Stability against breakup of charges (−1, −3, +3, +1) of masses (2, 2, 1.5, 1) in a plane

Four point charges move in a continuous plane, with H = Σ pᵢ²/2mᵢ + Σᵢ<ⱼ qᵢqⱼ/rᵢⱼ and ħ = 1. Particles 1 to 4 have charges −1, −3, +3, +1 and masses 2, 2, 1.5, 1. E is the bottom of the spectrum, at zero total momentum. Labels such as 13 name groups of particles. Is there a bound state, and by how much?

All bounds are rounded outwards (lower ones down, upper ones up). Percentages come from the printed numbers and, except the first trial function's, are rounded down.

By the HVZ theorem the continuum starts at the lowest breakup into two fragments. A trial energy proves binding only against lower bounds on those. A fragment with no attraction counts as 0, and a pair with attraction −g/r and ν = 1/mᵢ + 1/mⱼ has −2g²/ν. Triples are bounded below by a verified local energy (Barta) or by their pairs. Upper bounds come from Gaussians or from their own breakups. Rounded outwards:
13: g = 3, ν = 7/6, energy [−15.4286, −15.4285]
14: g = 1, ν = 1.5, energy [−1.3334, −1.3333]
23: g = 9, ν = 7/6, energy [−138.8572, −138.8571]
24: g = 3, ν = 1.5, energy −12
123: [−139.4727, −138.8571], not shown to be below its pair 23
124: [−12.0223, −12.0000], not shown to be below its pair 24
134: [−15.4549, −15.4285], not shown to be below its pair 13
234: [−139.1309, −138.8571], not shown to be below its pair 23

The breakups are:
fragments | their charges | energy
14 + 23 | 0, 0 | [−140.1906, −140.1904]
234 + 1 | +1, −1 | [−139.1309, −138.8571]
123 + 4 | −1, +1 | [−139.4727, −138.8571]
13 + 24 | +2, −2 | [−27.4286, −27.4285]
134 + 2 | +3, −3 | [−15.4549, −15.4285]
124 + 3 | −3, +3 | [−12.0223, −12.0000]
12 + 34 | −4, +4 | 0
The lowest is 14 + 23.

A first trial function is exp(−Σ aᵢⱼrᵢⱼ²), with a₁₃ = 0.070, a₁₄ = 0.67, a₂₃ = 93, a₂₄ = 0.042 and the rest zero. Its kinetic energy is Σaν ≈ (0.070 × 7/6 + 0.67 × 1.5 + 93 × 7/6 + 0.042 × 1.5) ≈ 109.6. Each ⟨1/r⟩ is √(2π/Ω), where Ω is the pair's resistance in a network of conductances aᵢⱼ: Ω₁₂ = 9.135, Ω₁₃ = 9.132, Ω₁₄ = 1.436, Ω₂₃ = 0.01075, Ω₂₄ = 9.494, Ω₃₄ = 9.491. The potential energy is 3 × 0.8293 − 3 × 0.8295 − 2.092 − 9 × 24.18 − 3 × 0.8135 + 3 × 0.8136 ≈ −219.7. The total, about −110.1, is 21% short of −140.1906.

Sums of such Gaussians, with every aᵢⱼ locally optimized as a random search adds terms, under a growing cap on their widths, give in ball arithmetic the upper bounds U. Margins are relative, and rounded down.
Gaussians | U | margin below −140.1906 | seconds
1 | −110.10 | −21.5% | 0.07
3 | −138.03 | −1.55% | 0.3
8 | −139.92 | −0.194% | 0.7
20 | −140.1427 | −0.0342% | 1.6
60 | −140.1693 | −0.0152% | 3.5
200 | −140.1814 | −0.00657% | 13

The best U stays 0.0090 above the fragments' upper bound, with ⟨r₃₄⟩ = 5.4 in the last trial state. So no binding is found, though these bounds don't exclude it. A separate splitting of H into triples gives E ≥ −141.14, so the binding energy is at most 0.950.